29 particles with the Coulomb repulsion 1/r in a periodic 3D cell

29 identical classical particles lie in a periodic cell of volume 29, which is a 1 : 1 : √2 box. They and their images interact by v(r) = 1/r, in a uniform neutralizing background. Enclose e₀, the least value of the energy per particle e.

Bounds are rounded outwards (lower ones down, upper ones up). Gaps come from the printed bounds.

The edges are 2.737, 2.737, 3.871, and the wave exp(2πik·x) with indices (n₁ n₂ n₃) has k² = q/14.984, where q = 2n₁² + 2n₂² + n₃². Take Ewald's split v = s + w with s = erfc(√π r)/r, and let a hat denote the Fourier transform. Then e = b + ½ Σ s(r) + ½ Σ m ŵ(k). The first sum is over a particle's partners and images, averaged over particles, and the second over k ≠ 0, with m = |Σ exp(2πik·x)|²/841. The constant is b = [−ŝ(0) − w(0)]/2 = −1.5. Both sums are nonnegative, and a particle's own images give 5.00×10⁻¹², so e₀ ≥ −1.5000.

A Bravais lattice fits if its reciprocal basis has integer indices with determinant ±29. The best found are:
basis | q | first three r (partners) | ½ Σ s | ½ Σ m ŵ | e, at most
(2 2 1) (1 0 4) (1 −3 0) | 17, 18, 20 | 1.038 (2), 1.109 (2), 1.113 (2) | 0.02734 | 0.02994 | −1.4427
(2 −1 2) (1 2 −3) (0 3 1) | 14, 19, 19 | 1.012 (2), 1.055 (2), 1.109 (2) | 0.0308 | 0.0352 | −1.4340
(2 1 2) (0 2 −3) (1 −1 −4) | 14, 17, 20 | 1.021 (2), 1.043 (2), 1.109 (2) | 0.03111 | 0.03592 | −1.4329
(1 2 2) (2 −1 −3) (0 2 −3) | 14, 19, 17 | 1.012 (2), 1.021 (2), 1.152 (2) | 0.0317 | 0.0363 | −1.4320
None of 304 numerical descents beats the first.

Following Delsarte and Yudin, move a function g(x) = Σ g_k cos(2πk·x)/29 from the first sum to the second. Both stay nonnegative if g lies below s summed over images and g_k ≥ −ŵ(k), and the bound rises by [g₀ − g(0)]/2. Linear programs find g, and Taylor bounds on boxes prove the inequality. Gaps are relative to the 0.0573 between b and the upper bound. Unused waves have g_k = 0, so their ½ Σ m ŵ is dropped, which is listed for the best trial on the same scale. The relaxed (dual) optimum can give an unused wave an impossible m ≤ −0.002, and the first with k² < 5.5 is named.
q up to | waves | lower bound | gap | dropped | violated | seconds
5 | 28 | −1.4942 | 90% | 52% | m(1 0 2) = −0.29 | 0.2
10 | 66 | −1.4808 | 66% | 52% | m(1 0 3) = −0.11 | 0.3
18 | 156 | −1.4737 | 54% | 28% | m(2 2 3) = −0.063 | 0.5
36 | 480 | −1.4472 | 7.9% | 0.12% | m(3 3 1) = −0.079 | 1.0
54 | 854 | −1.4468 | 7.2% | under 0.1% | m(3 3 5) = −0.073 | 3.6
73 | 1296 | −1.4468 | 7.2% | under 0.1% | m(6 1 0) = −0.011 | 9.6
So −1.4468 ≤ e₀ ≤ −1.4427.

Some waves of the best certificate, with m averaged over those related by symmetry (uncertified; 0 means zero within the solvers' tolerance):
indices | number | q | k | ŵ | ŵ + g_k | m, relaxed | m, trial
(0 0 1) | 2 | 1 | 0.258 | 3.87 | 3.90 | 0 | 0
(1 0 0) | 4 | 2 | 0.365 | 1.57 | 1.59 | 0 | 0
(1 0 1) | 8 | 3 | 0.447 | 0.848 | 0.855 | 0 | 0
(1 0 3) | 8 | 11 | 0.857 | 0.0432 | 0.0288 | 0 | 0
(2 1 1) | 16 | 11 | 0.857 | 0.0432 | 0.0275 | 0 | 0
(2 0 2) | 8 | 12 | 0.895 | 0.0321 | 0.0192 | 0 | 0
(1 1 3) | 8 | 13 | 0.931 | 0.0240 | 0.0107 | 0 | 0
(2 1 2) | 16 | 14 | 0.967 | 0.0181 | 0.00593 | 0 | 0
(0 0 4) | 2 | 16 | 1.033 | 0.0104 | 0.00092 | 0 | 0
(2 2 0) | 4 | 16 | 1.033 | 0.0104 | 7.5×10⁻⁵ | 0 | 0
(2 0 3) | 8 | 17 | 1.065 | 0.00794 | 6.5×10⁻⁵ | 0 | 0
(2 2 1) | 8 | 17 | 1.065 | 0.00794 | 0 | 0.12 | 0.25
(1 0 4) | 8 | 18 | 1.096 | 0.00608 | 0 | 0.13 | 0.25
(3 0 0) | 4 | 18 | 1.096 | 0.00608 | 0.00041 | 0 | 0
(2 1 3) | 16 | 19 | 1.126 | 0.00467 | 0 | 0.22 | 0.25
(3 0 1) | 8 | 19 | 1.126 | 0.00467 | 0 | 0.14 | 0
(1 1 4) | 8 | 20 | 1.155 | 0.00360 | 0 | 0.14 | 0
(2 2 2) | 8 | 20 | 1.155 | 0.00360 | 0 | 0.18 | 0
(3 1 0) | 8 | 20 | 1.155 | 0.00360 | 0 | 0.23 | 0.25
(3 1 1) | 16 | 21 | 1.184 | 0.00278 | 0 | 0.054 | 0.13
(3 0 4) | 8 | 34 | 1.506 | 0.000112 | 0.00034 | 0 | 0.25
Over all waves, and from unrounded values, the trial's ½ Σ (ŵ + g_k) m is 21% of the gap, with 8% from (3 0 4), and its pairs' s − g is the rest.

The infinite bcc crystal has e = −1.4442. That lies within the enclosure, so no frustration is proved.